The total spin of the ground state of a Heisenberg magnet on a tree of seven sites

Site i has spin sᵢ and spin vector Sᵢ (ħ = 1). How large can the total spin of a ground state be, and how much does a larger spin cost?
  (a) H = 2S₁·S₂ + S₂·S₃ + 2S₃·S₄ + 2S₃·S₅ + S₅·S₆ + S₅·S₇, with all spins 1/2
  (b) H = S₁·S₂ + S₂·S₃ + S₃·S₄ + S₃·S₅ + S₅·S₆ + S₅·S₇, with all spins 1/2

Bounds are rounded outwards (lower ones down, upper ones up). Percentages come from the rounded numbers as printed.

(a) First take 4a + 3b + 4c, where a = (1,2)(3,4)(5,6), b = (1,2)(3,5)(4,6), c = (1,2)(3,4)(5,7) are products of singlets (↑↓ − ↓↑)/√2, with the free spin up. Between two of them, Sᵢ·Sⱼ is −3/4 or 3/4 times the overlap if their bonds link i to j in an odd or even number of steps, and otherwise 0. So
  ⟨a|H|a⟩ = (3/4)(−2 − 2 − 1) = −15/4
  ⟨a|b⟩ = 1/2, ⟨a|H|b⟩ = (3/8)(−2 − 2 − 2 − 1) = −21/8
  ⟨a|c⟩ = 1/2, ⟨a|H|c⟩ = (3/8)(−2 − 2 − 1 − 1) = −9/4
  ⟨b|H|b⟩ = (3/4)(−2 − 2) = −3
  ⟨b|c⟩ = 1/4, ⟨b|H|c⟩ = (3/16)(−2 − 2 − 2 − 1 − 1) = −3/2
  ⟨c|H|c⟩ = (3/4)(−2 − 2 − 1) = −15/4
and ⟨H⟩ = [16·(−15/4) + 24·(−21/8) + 32·(−9/4) + 9·(−3) + 24·(−3/2) + 16·(−15/4)]/[16 + 24·(1/2) + 32·(1/2) + 9 + 24·(1/4) + 16] = −4.24.

If the spins of two groups of sites add up to p ≥ q, the scalar product of their spin vectors is at least −q(p + 1). Two groups of sites whose spins add up to p and q have, at total spin S, a scalar product of at least [S(S+1) − p(p+1) − q(q+1)]/2. When a block's field μ equals one of its allowed values of S, S(S+1)/2 − μS is least there. A multiplet of spin 3/2 or more has a member with Σᵢ Sᵢᶻ ≥ 3/2. On it, write H as the sum of the left sides in
  (3/2)[S₁·S₂ − (S₁ + S₂)ᶻ] ≥ (3/2)[(2 − 2·(3/4))/2 − 1] = −9/8
  (3/2)[S₃·S₄ − (S₃ + S₄)ᶻ] ≥ −9/8
  (3/2)S₃·S₅ ≥ −(3/2)·(1/2)·(3/2) = −9/8
  (1/2)S₂·(S₁ + S₃) ≥ −(1/2)·(1/2)·2 = −1/2
  (1/2)S₃·(S₂ + S₄ + S₅) ≥ −(1/2)·(1/2)·(5/2) = −5/8
  S₅·(S₆ + S₇) − (3/2)(S₅ + S₆ + S₇)ᶻ ≥ (15/4 − 3/4 − 2)/2 − 9/4 = −7/4
  (3/2)Σᵢ Sᵢᶻ ≥ 9/4
The shared terms add up: 3/2 + 1/2 = 2 for S₁·S₂, S₃·S₄, S₃·S₅; −3/2 + 3/2 = 0 for S₁ᶻ, S₂ᶻ, S₃ᶻ, S₄ᶻ; 1/2 + 1/2 = 1 for S₂·S₃; −1·(3/2) + 3/2 = 0 for S₅ᶻ, S₆ᶻ, S₇ᶻ. So its energy is at least −4.

Every ground state therefore has spin 1/2, and reaching spin 3/2 costs at least −4 + 106/25 = 0.24. Numerically (uncertified) the two energies are −4.343 and −3.377, so that is 25% of the true cost.

(b) First take 2a + 2b + c − d, where a = (1,2)(3,4)(5,6), b = (1,2)(3,4)(5,7), c = (1,2)(3,5)(4,6), d = (1,4)(2,3)(5,6). So
  ⟨a|H|a⟩ = (3/4)(−1 − 1 − 1) = −9/4
  ⟨a|b⟩ = 1/2, ⟨a|H|b⟩ = (3/8)(−1 − 1 − 1 − 1) = −3/2
  ⟨a|c⟩ = 1/2, ⟨a|H|c⟩ = (3/8)(−1 − 1 − 1 − 1) = −3/2
  ⟨a|d⟩ = −1/2, ⟨a|H|d⟩ = (−3/8)(−1 − 1 − 1 − 1) = 3/2
  ⟨b|H|b⟩ = (3/4)(−1 − 1 − 1) = −9/4
  ⟨b|c⟩ = 1/4, ⟨b|H|c⟩ = (3/16)(−1 − 1 − 1 − 1 − 1) = −15/16
  ⟨b|d⟩ = −1/4, ⟨b|H|d⟩ = (−3/16)(−1 − 1 − 1 − 1 − 1) = 15/16
  ⟨c|H|c⟩ = (3/4)(−1 − 1) = −3/2
  ⟨c|d⟩ = −1/4, ⟨c|H|d⟩ = (−3/16)(−1 − 1 − 1 − 1 − 1) = 15/16
  ⟨d|H|d⟩ = (3/4)(−1 − 1) = −3/2
and ⟨H⟩ = [4·(−9/4) + 8·(−3/2) + 4·(−3/2) − 4·(3/2) + 4·(−9/4) + 4·(−15/16) − 4·(15/16) − 3/2 − 2·(15/16) − 3/2]/[4 + 8·(1/2) + 4·(1/2) − 4·(−1/2) + 4 + 4·(1/4) − 4·(−1/4) + 1 − 2·(−1/4) + 1] = −435/164 ≤ −2.6524.

A multiplet of spin 3/2 or more has a member with Σᵢ Sᵢᶻ ≥ 3/2. On it, write H as the sum of the left sides in
  (1/2)[S₁·S₂ − (S₁ + S₂)ᶻ] ≥ (1/2)[(2 − 2·(3/4))/2 − 1] = −3/8
  (1/2)[S₃·S₄ − (S₃ + S₄)ᶻ] ≥ −3/8
  (1/2)S₂·(S₁ + S₃) ≥ −1/2
  (1/2)S₃·(S₂ + S₄ + S₅) ≥ −5/8
  (1/6)S₅·(S₆ + S₇) ≥ −(1/6)·(1/2)·2 = −1/6
  (1/3)[S₅·(S₆ + S₇) − (3/2)(S₅ + S₆ + S₇)ᶻ] ≥ (1/3)[(15/4 − 3/4 − 2)/2 − 9/4] = −7/12
  (1/2)S₅·(S₃ + S₆ + S₇) ≥ −5/8
  (1/2)Σᵢ Sᵢᶻ ≥ 3/4
Here 1/2 + 1/2 = 1 for S₁·S₂, S₃·S₄, S₂·S₃, S₃·S₅; −1/2 + 1/2 = 0 for S₁ᶻ, S₂ᶻ, S₃ᶻ, S₄ᶻ; 1/6 + 1/3 + 1/2 = 1 for S₅·S₆, S₅·S₇; −(1/3)·(3/2) + 1/2 = 0 for S₅ᶻ, S₆ᶻ, S₇ᶻ. So its energy is at least −5/2 = −2.5.

Every ground state therefore has spin 1/2, and reaching spin 3/2 costs at least −5/2 + 435/164 = 25/164 ≥ 0.1524. Numerically the two energies are −2.715 and −2.109, so that is 25% of the true cost.